Ground-state bootstrap of a circuit of four Josephson junctions on three islands

Superconducting islands 1, 2 and 3 and the ground, 0, are joined by the junctions 1–0, 1–3 (two pairs at a time), 2–0 and 3–0. A junction of the default area, 1, has capacitance C and Josephson energy 0.5, in units of e²/2C. A further capacitance 2C joins each of 1–2 and 2–3. H = 4nᵀc⁻¹n + V, where c is the capacitance matrix in units of C, nⱼ = −i ∂/∂φⱼ counts Cooper pairs, with no cut-off, and
  V = −0.5 cos φ₁ − 0.5 cos φ₂ − 0.5 cos φ₃ − 0.5 cos(2φ₁ − 2φ₃).
Bound the ground energy E₀ on both sides.

Bounds, including derived ones, are rounded outwards (lower ones down, upper ones up). Gaps and growth factors come from the printed numbers.

Here c = [4, −2, −1; −2, 5, −2; −1, −2, 4], so the charging energy is (64n₁² + 80n₁n₂ + 72n₁n₃ + 60n₂² + 80n₂n₃ + 64n₃²)/35. The ground state is invariant under (φ₁, φ₂, φ₃) → (−φ₁, −φ₂, −φ₃) and (φ₁, φ₃) → (φ₃, φ₁). For an angle θ, write i[H, θ] = 2κm with [θ, m] = i, and V′ = i[m, V]. The stationarity of m sin tθ is the recursion 2κt⟨m cos tθ m⟩ = ⟨V′ sin tθ⟩ − ½κt³⟨cos tθ⟩. For instance, at t = 1:
  θ = 2φ₁ − 2φ₃: κ = 6.4, m = 0.25n₁ − 0.25n₃, V′ = 0.125 sin φ₁ − 0.125 sin φ₃ + 0.5 sin(2φ₁ − 2φ₃)
    ⟨m cos θ m⟩ = (20 + 5⟨cos(2φ₁ − φ₃)⟩ + 5⟨cos(φ₁ − 2φ₃)⟩ − 256⟨cos(2φ₁ − 2φ₃)⟩ − 5⟨cos(3φ₁ − 2φ₃)⟩ − 5⟨cos(2φ₁ − 3φ₃)⟩ − 20⟨cos(4φ₁ − 4φ₃)⟩)/1024
  θ = φ₁: κ = 64/35, m = n₁ + 0.625n₂ + 0.5625n₃, V′ = 0.5 sin φ₁ + 0.3125 sin φ₂ + 0.28125 sin φ₃ + 0.4375 sin(2φ₁ − 2φ₃)
    ⟨m cos θ m⟩ = (560 − 2048⟨cos φ₁⟩ − 560⟨cos 2φ₁⟩ − 350⟨cos(φ₁ + φ₂)⟩ − 315⟨cos(φ₁ + φ₃)⟩ + 315⟨cos(φ₁ − φ₃)⟩ + 350⟨cos(φ₁ − φ₂)⟩ + 490⟨cos(φ₁ − 2φ₃)⟩ − 490⟨cos(3φ₁ − 2φ₃)⟩)/8192

For a real periodic F, H is the local energy ε = (H exp F)/exp F plus a positive form in the operators ∂ⱼ − ∂ⱼF. Take
  F = 0.2 cos φ₁ + 0.2 cos φ₂ + 0.2 cos φ₃ + 0.08 cos(2φ₁ − 2φ₃)
  ∂₁F = −0.2 sin φ₁ − 0.16 sin(2φ₁ − 2φ₃)
  ∂₂F = −0.2 sin φ₂
  ∂₃F = −0.2 sin φ₃ + 0.16 sin(2φ₁ − 2φ₃)
  ε = (−5596 − 5875 cos φ₁ − 6875 cos φ₂ − 5875 cos φ₃ + 1600 cos 2φ₁ + 2000 cos(φ₁ + φ₂) + 1800 cos(φ₁ + φ₃) − 1800 cos(φ₁ − φ₃) − 2000 cos(φ₁ − φ₂) + 1500 cos 2φ₂ + 2000 cos(φ₂ + φ₃) − 2000 cos(φ₂ − φ₃) + 1600 cos 2φ₃ − 1120 cos(2φ₁ − φ₃) − 1120 cos(φ₁ − 2φ₃) + 525 cos(2φ₁ − 2φ₃) + 1120 cos(3φ₁ − 2φ₃) + 1120 cos(2φ₁ − 3φ₃) + 896 cos(4φ₁ − 4φ₃))/43750
A sum of squares proves ε ≥ −0.6, so E₀ ≥ −0.6.

At level L, an operator O combines products of up to L of V's exponentials, and of up to L − 1 with one nⱼ. Every state has ⟨O†O⟩ ≥ 0, and the ground state is stationary and has ⟨O†[H, O]⟩ ≥ 0 too. The least and greatest ⟨H⟩ that they allow bound E₀, by exactly checked semidefinite duals. The gap is from the lower bound to the best trial energy, relative to the energy gained from V, −E₀ ≈ 0.233.

L | operators | lower, from ⟨O†O⟩ alone | lower | upper | gap | seconds
1 | 12 | −0.506 | −0.320 | none | 0.37 | 0.1
2 | 68 | −0.2404 | −0.2350 | 2.101 | 0.0094 | 3

Trial states give E₀ ≤ −0.203 (a product state) and E₀ ≤ −0.2328 (all |nⱼ| ≤ 9). With constraints left out at level 2:

restriction | lower | distance from the best trial energy grows by
no exponential multiplies an nⱼ | −0.245 | ×5.5
only multiples of one term's angle | −0.245 | ×5.5
⟨O†[H, O]⟩ ≥ 0 only at level 1, stationarity kept | −0.2384 | ×2.5
no product of two exponentials | −0.254 | ×9.6
no new operator uses φ₂ | −0.253 | ×9.2

The constraints bound other means too. The last two columns are uncertified.

mean of | certified at level 2, with ⟨H⟩ ≤ the trial energy | an optimum of ⟨O†O⟩ ≥ 0 at level 1 | product state
cos φ₁ | [0.273, 0.308] | 0.48 | 0.26
cos(2φ₁ − 2φ₃) | [0.078, 0.092] | 0.25 | 0.00077
cos φ₂ | [0.278, 0.329] | 0.46 | 0.27
n₁² | [0.054, 0.071] | 0.10 | 0.034
n₁n₂ | [−0.0106, −0.0036] | −0.022 | 0 within 10⁻⁴

O = 0.4 sin φ₁ − sin φ₂ + 0.4 sin φ₃ has zero mean, ⟨O[H, O]⟩ ≤ 1.059 and ⟨O²⟩ ≥ 0.557, so E₁ − E₀ ≤ 1.902 (diagonalization gives 1.095).